Exact dimer ground states of a spin-½ chain with two dimers per cell

Each cell n ∈ ℤ has spins aₙ, bₙ, cₙ and dₙ of length ½ (ħ = 1), in that order. With Tₙ = aₙ + bₙ and Uₙ = cₙ + dₙ,

H = D + λV, D = Σₙ [0.5 Tₙ² + 0.5 Uₙ²], V = Σₙ [cₙ·Tₙ₊₁ + 2 dₙ·Uₙ₊₁ + aₙ·Uₙ + bₙ₊₁·Uₙ].

Singlets on these dimers have energy 0. Bracket the range −λ₋ ≤ λ ≤ λ₊ in which no state is lower.

Bounds are rounded outwards (lower ones down, upper ones up). Percentages come from the printed bounds.

If C is a spin, or a sum of spins, outside a dimer of total spin T, and has length at most ℓ, then −r T²/2 ≤ C·T ≤ ℓ T²/2, with r = 1 for ℓ = ½ and ℓ + 1 otherwise, the triplet being the worst case. H ≥ 0 as long as each dimer's term in D pays for its terms in λV.

For λ > 0, the terms of V, grouped by dimer, obey cₙ₋₁·Tₙ ≥ −Tₙ²/2 and (dₙ₋₁ + aₙ + bₙ₊₁)·Uₙ + dₙ₋₁·Uₙ ≥ −(5/2 + 1) Uₙ²/2, so λ₊ ≥ 2/7. H is also the sum of the translates of

0.05 T₂² + 0.45 T₃² + 0.3 U₂² + 0.2 U₃² + λ[c₂·T₃ + 0.95 d₁·U₂ + 1.05 d₂·U₃ + 0.5 a₂·U₂ + 0.5 a₃·U₃ + b₃·U₂],

which on d₁…d₃ first turns negative at |λ| = 0.3872 for total spin ½, 0.4138 for 3/2, 0.5832 for 5/2 and 2.4356 for 7/2 (and no sooner for any other), so λ₊ ≥ 0.387.

Any state with ⟨λV⟩ < 0 wins once |λ| > ⟨D⟩/|⟨V⟩|. Trial states that gained little or nothing are left out. As a product state that repeats every cell, couple a₁ with b₁ to a singlet, so that ⟨a₁·b₁⟩ = −3/4; likewise d₁ with c₂. Per cell this has ⟨D⟩ = 3/4 and ⟨V⟩ = −3/2, so λ₊ ≤ 1/2. The best state of a finite run, with singlets elsewhere, gives λ₊ ≤ 0.4842 on c₁…d₃ (total spin 0) and 0.4641 on c₁…b₄ (0). Matrix-product states of bond dimension χ give λ₊ ≤ 1.1497/2.6751 ≤ 0.4298 (χ = 4), 0.9717/2.3978 ≤ 0.4053 (χ = 8) and 0.9443/2.3473 ≤ 0.4023 (χ = 16). Sharing each term among its copies in a cluster, equally or optimally, gives these lower bounds on λ₊:

best cluster tried of each length | equal shares | optimized | short of 0.4023 by | time
c₁…d₂ | 0.338 | 0.346 | 14% | 0.04 s
d₁…b₃ | 0.350 | 0.361 | 10% | 0.04 s
c₁…b₃ | 0.322 | 0.361 | 10% | 0.06 s
d₁…d₃ | 0.311 | 0.387 | 3.8% | 0.1 s
c₁…d₃ | 0.349 | 0.389 | 3.3% | 0.2 s
b₁…d₃ | 0.349 | 0.389 | 3.3% | 0.8 s
c₁…b₄ | 0.339 | 0.3899 | 3.1% | 5 s

So 0.3899 ≤ λ₊ ≤ 0.4023. The lower bound comes from the row c₁…b₄, and the upper from the state with χ = 16, by separate certificates that are not printed.

For λ < 0, the terms of −V, grouped by dimer, obey −cₙ₋₁·Tₙ ≥ −(1/2) Tₙ²/2 and −(dₙ₋₁ + aₙ + bₙ₊₁)·Uₙ − dₙ₋₁·Uₙ ≥ −(3/2 + 1/2) Uₙ²/2, so λ₋ ≥ 1/2. H is also the sum of the translates of

0.5 T₂² + (1/12) U₁² + (5/12) U₂² + λ[c₁·T₂ + 2 d₁·U₂ + a₂·U₂ + b₂·U₁],

which on c₁…d₂ first turns negative at |λ| = 2.3485 for total spin 0, 0.7275 for 1, 0.7889 for 2 and 0.8000 for 3, so λ₋ ≥ 0.727.

As a product state that repeats every cell, point a₁, b₁, c₁, d₁ up. Per cell this has ⟨D⟩ = 2 and ⟨V⟩ = 5/2, so λ₋ ≤ 4/5. Finite runs give λ₋ ≤ 0.7901 on c₁…b₄ (total spin 1). Matrix-product states give λ₋ ≤ 0.70429/0.90804 ≤ 0.7757 (χ = 8), 0.56980/0.74302 ≤ 0.7669 (χ = 16) and 0.57923/0.75682 ≤ 0.7654 (χ = 32). The shares printed above for c₁…d₂ are rounded, so its optimized bound below is higher. Clusters give these lower bounds on λ₋:

best cluster tried of each length | equal shares | optimized | short of 0.7654 by | time
c₁…d₂ | 0.538 | 0.729 | 4.8% | 0.03 s
b₁…d₂ | 0.538 | 0.729 | 4.8% | 0.04 s
a₁…d₂ | 0.578 | 0.729 | 4.8% | 0.06 s
d₁…d₃ | 0.5619 | 0.731 | 4.5% | 0.09 s
c₁…d₃ | 0.611 | 0.740 | 3.3% | 0.2 s
b₁…d₃ | 0.611 | 0.740 | 3.3% | 0.7 s
a₁…d₃ | 0.608 | 0.7409 | 3.2% | 4 s

So 0.7409 ≤ λ₋ ≤ 0.7654. The lower bound comes from the row a₁…d₃, and the upper from the state with χ = 32, by separate certificates that are not printed.